A conformal image of the disc, of degree 13 and with twofold symmetry

The region is the image of |z| < 1 under f = z + z³/3 + z⁵/10 + z⁷/14 + z⁹/36 + z¹¹/44 + z¹³/52. Bound the lowest eigenvalue λ of the continuum −∇² with a hard wall.

Bounds are rounded outwards (lower ones down, upper ones up). Gaps and percentages come from the printed bounds.

Here f′ = 1 + z² + z⁴/2 + z⁶/2 + z⁸/4 + z¹⁰/4 + z¹²/4. As (1 − z²)f′ = 1 − z⁴/2 − z⁸/4 − z¹⁴/4 has a positive real part, f is close-to-convex and so one-to-one (Kaplan). Pulled back to the disc, with z = r exp(iθ), the problem is −∇²ψ = λ|f′|²ψ. The area is π(1 + 1/3 + 1/20 + 1/28 + 1/144 + 1/176 + 1/208) ≤ 1.43649π, so with j = 2.4048255…, Faber–Krahn gives λ ≥ j²/1.43649 ≥ 4.025. The trial state 1 − r² gives λ ≤ 1/(1/6 + 1/60 + 1/840 + 1/2016 + 1/15840 + 1/27456 + 1/43680) ≤ 5.402. The torsion function solves −∇²w₁ = |f′|² term by term:

source | term of w₁ | ∫source×w₁/π
1 | (1 − r²)/4 | 0.149411
r⁴ | (1 − r⁶)/36 | 0.026389
r⁸/4 | (1 − r¹⁰)/400 | 0.002718
r¹²/4 | (1 − r¹⁴)/784 | 0.001483
r¹⁶/16 | (1 − r¹⁸)/5184 | 0.000233
r²⁰/16 | (1 − r²²)/7744 | 0.000161
r²⁴/16 | (1 − r²⁶)/10816 | 0.000117
2r² × cos 2θ | (r² − r⁴)/6 × cos 2θ | 0.017778
r⁶ × cos 2θ | (r² − r⁸)/60 × cos 2θ | 0.003675
r¹⁰/2 × cos 2θ | (r² − r¹²)/280 × cos 2θ | 0.001005
r¹⁴/4 × cos 2θ | (r² − r¹⁶)/1008 × cos 2θ | 0.000317
r¹⁸/8 × cos 2θ | (r² − r²⁰)/3168 × cos 2θ | 0.000109
r²²/8 × cos 2θ | (r² − r²⁴)/4576 × cos 2θ | 0.000080
r⁴ × cos 4θ | (r⁴ − r⁶)/20 × cos 4θ | 0.001414
r⁸ × cos 4θ | (r⁴ − r¹⁰)/84 × cos 4θ | 0.000783
r¹²/4 × cos 4θ | (r⁴ − r¹⁴)/720 × cos 4θ | 0.000124
r¹⁶/4 × cos 4θ | (r⁴ − r¹⁸)/1232 × cos 4θ | 0.000086
r²⁰/8 × cos 4θ | (r⁴ − r²²)/3744 × cos 4θ | 0.000032
r⁶ × cos 6θ | (r⁶ − r⁸)/28 × cos 6θ | 0.000476
r¹⁰/2 × cos 6θ | (r⁶ − r¹²)/216 × cos 6θ | 0.000151
r¹⁴/4 × cos 6θ | (r⁶ − r¹⁶)/880 × cos 6θ | 0.000052
r¹⁸/4 × cos 6θ | (r⁶ − r²⁰)/1456 × cos 6θ | 0.000038
r⁸/2 × cos 8θ | (r⁸ − r¹⁰)/72 × cos 8θ | 0.000074
r¹²/2 × cos 8θ | (r⁸ − r¹⁴)/264 × cos 8θ | 0.000052
r¹⁶/4 × cos 8θ | (r⁸ − r¹⁸)/1040 × cos 8θ | 0.000019
r¹⁰/2 × cos 10θ | (r¹⁰ − r¹²)/88 × cos 10θ | 0.000037
r¹⁴/2 × cos 10θ | (r¹⁰ − r¹⁶)/312 × cos 10θ | 0.000027
r¹²/2 × cos 12θ | (r¹² − r¹⁴)/104 × cos 12θ | 0.000013

The last column adds up to m₁ ≤ 0.20686. The disc with the same torsional rigidity πm₁ has a lower level (Kohler-Jobin), so λ ≥ j²/√(8m₁) ≥ 4.4955. Iterate −∇²wₙ₊₁ = |f′|²wₙ exactly, with mₙ = ∫|f′|²wₙ/π and m₀ = area/π. Then wₙ has the energy m₂ₙ₋₁/m₂ₙ, an upper bound, and the variance m₂ₙ₋₂/m₂ₙ − (m₂ₙ₋₁/m₂ₙ)². From below, Payne–Rayner's (∫ψ)² ≥ (4π/λ)∫ψ² gives λ²ⁿ⁺¹ ≥ 4/m₂ₙ, and Temple can use λ₂ ≥ 8.05, twice Faber–Krahn's bound (Krahn–Szegő).

n | m₂ₙ₋₁ | m₂ₙ | variance | Payne–Rayner | Temple | upper | Temple's gap/upper | time so far
1 | 0.2068530 | 0.03951283 | 8.9487 | 4.6605 | 2.056 | 5.2351 | 61% | 8 ms
2 | 0.007809678 | 0.001555204 | 0.19 | 4.8089 | 4.958 | 5.0217 | 1.3% | 60 ms
3 | 0.0003103602 | 6.197839×10⁻⁵ | 0.0171 | 4.8653 | 5.0019 | 5.0076 | 0.11% | 0.2 s

The best mixtures of the first two, three and four iterates put λ in [4.975, 5.012], [5.00506, 5.00584] and [5.005795, 5.005799]. Against the last upper bound, Faber–Krahn is 20% too low, and Kohler-Jobin 10%.